Quantum Max Cut on a graph with 10 vertices and 15 edges

On 10 qubits, hᵢⱼ = (1 − SWAPᵢⱼ)/2 projects on a singlet. Bound the top eigenvalue λ of Σ hᵢⱼ over the 15 edges 1–2, 1–5, 2–3, 2–5, 3–4, 3–8, 4–5, 4–7, 5–6, 6–7, 6–9, 7–8, 8–9, 8–10, 9–10.

Bounds are rounded outwards (lower ones down, upper ones up). Percentages come from the printed bounds, and the share of λ that the matching achieves is rounded down.

Any state's score bounds λ from below. A maximum cut, {1,3,5,7,9,10} | {2,4,6,8}, misses 1–5, 9–10, and scores 13/2 as a product state. Singlets on the matching 1–5, 2–3, 4–7, 6–9, 8–10 leave 1/4 on the other edges, and score 5 + 10/4 = 7.5.

From above, a star of d edges has Σh ≤ (d+1)/2, so the positive parts of 2⟨h⟩ − 1 form a fractional matching. Its dual, yᵢ + yⱼ ≥ 1 with y = 1/2 on every vertex, gives λ ≤ (15 + 5)/2 = 10.

Squares of Hermitian operators are nonnegative, and expand by h² = h and {hᵢⱼ, hᵢₖ} = (hᵢⱼ + hᵢₖ − hⱼₖ)/2. Images are under (1 10)(2 9)(3 6)(4 7)(5 8).
  (7 − 4(h₁,₂ + h₂,₃) − 2h₂,₅)² = 49 − 28(h₁,₂ + h₂,₃) − 16h₂,₅ − 8h₁,₃ − 4(h₁,₅ + h₃,₅), weight 3, 2 images
  (8 − 5h₂,₃ − 3h₃,₄ − 4h₃,₈)² = 64 − 37.5h₂,₃ − 25.5h₃,₄ − 32h₃,₈ − 7.5h₂,₄ − 10h₂,₈ − 6h₄,₈, weight 20, 2 images
  (9 − 3h₃,₄ − 6h₄,₅ − 4h₄,₇)² = 81 − 30h₃,₄ − 51h₄,₅ − 38h₄,₇ − 9h₃,₅ − 6h₃,₇ − 12h₅,₇, weight 11, 2 images
  (10 − 2h₁,₅ − h₂,₅ − 7h₄,₅ − 5h₅,₆)² = 100 − 23h₁,₅ − 12h₂,₅ − 63h₄,₅ − 50h₅,₆ − h₁,₂ − 7h₁,₄ − 5h₁,₆ − 3.5h₂,₄ − 2.5h₂,₆ − 17.5h₄,₆, weight 4, 2 images
  (3 − 2(h₁,₂ + h₁,₅ + h₂,₅))² = 9 − 6(h₁,₂ + h₁,₅ + h₂,₅), weight 124, 2 images
The weighted sum is ≥ 0, with constant 2×3×49 + 2×20×64 + 2×11×81 + 2×4×100 + 2×124×9 = 7668. Dropping non-edges, each coefficient of −h should reach 840:
  1–2, 9–10: 3×28 + 4×1 + 124×6 = 832, short by 8 each
  1–5, 8–10: 3×4 + 4×23 + 124×6 = 848
  2–3, 6–9: 3×28 + 20×37.5 = 834, short by 6 each
  2–5, 8–9: 3×16 + 4×12 + 124×6 = 840
  3–4, 6–7: 20×25.5 + 11×30 = 840
  3–8, 5–6: 20×32 + 4×50 = 840
  4–5, 7–8: 11×51 + 4×63 = 813, short by 27 each
  4–7: 2×11×38 = 836, short by 4
Since h ≤ 1, λ ≤ (7668 + 86)/840 < 9.2310.

Diagonalization certifies 8.59665 ≤ λ ≤ 8.59666. Measured from the lower end, the stars are 16% off and these squares 7.4%. At level k of a hierarchy, a semidefinite program finds the best sum of squares of degree-k polynomials in Paulis or swaps:
  Pauli level 1 (25 moments): λ ≤ 12.5565, 46% off
  swap level 1 (355 moments): λ ≤ 8.7963, 2.3% off
  Pauli level 2 (355 moments, 0.2 s): λ ≤ 8.6571, 0.70% off
  swap level 1 plus products of two edges (1234 moments, 2 s): λ ≤ 8.59666, <0.001% off

Uncertified ⟨h⟩ at swap level 1 (in brackets, the top eigenstate), for one edge of each symmetry class: 0.66 (0.92) on 1–2, 0.36 (0.13) on 1–5, 0.65 (0.48) on 2–3, 0.44 (0.39) on 2–5, 0.60 (0.63) on 3–4, 0.67 (0.76) on 3–8, 0.67 (0.65) on 4–5, 0.68 (0.66) on 4–7. The relaxation puts 12.081 on the 36 pairs within {1…9}, where a total spin ≥ 1/2 allows (9 − 1)(9 + 3)/8 = 12. That constraint with its symmetry images gives 8.7896, closing 3% of the gap.

Total spin 5 scores 0. For each lower total spin S, the top eigenvalue, and its bound from swap level 1 with ⟨hS²⟩ = S(S+1)⟨h⟩ imposed:
  S = 4, irrep [9,1], dimension 10 − 1 = 9: x/2 ≈ 3.080, where x⁴ − 14x³ + 66x² − 118x + 55 = 0; bound 3.084
  S = 3, irrep [8,2], dimension 45 − 10 = 35: 5.657; bound 5.776
  S = 2, irrep [7,3], dimension 120 − 45 = 75: 7.343; bound 7.562
  S = 1, irrep [6,4], dimension 210 − 120 = 90: 8.439; bound 8.628
  S = 0, irrep [5,5], dimension 252 − 210 = 42: 8.597; bound 8.739
Only S = 0 and 1 have bounds reaching λ.

By the printed squares alone, the matching achieves 7.5/9.2310 ≥ 81.2% of λ.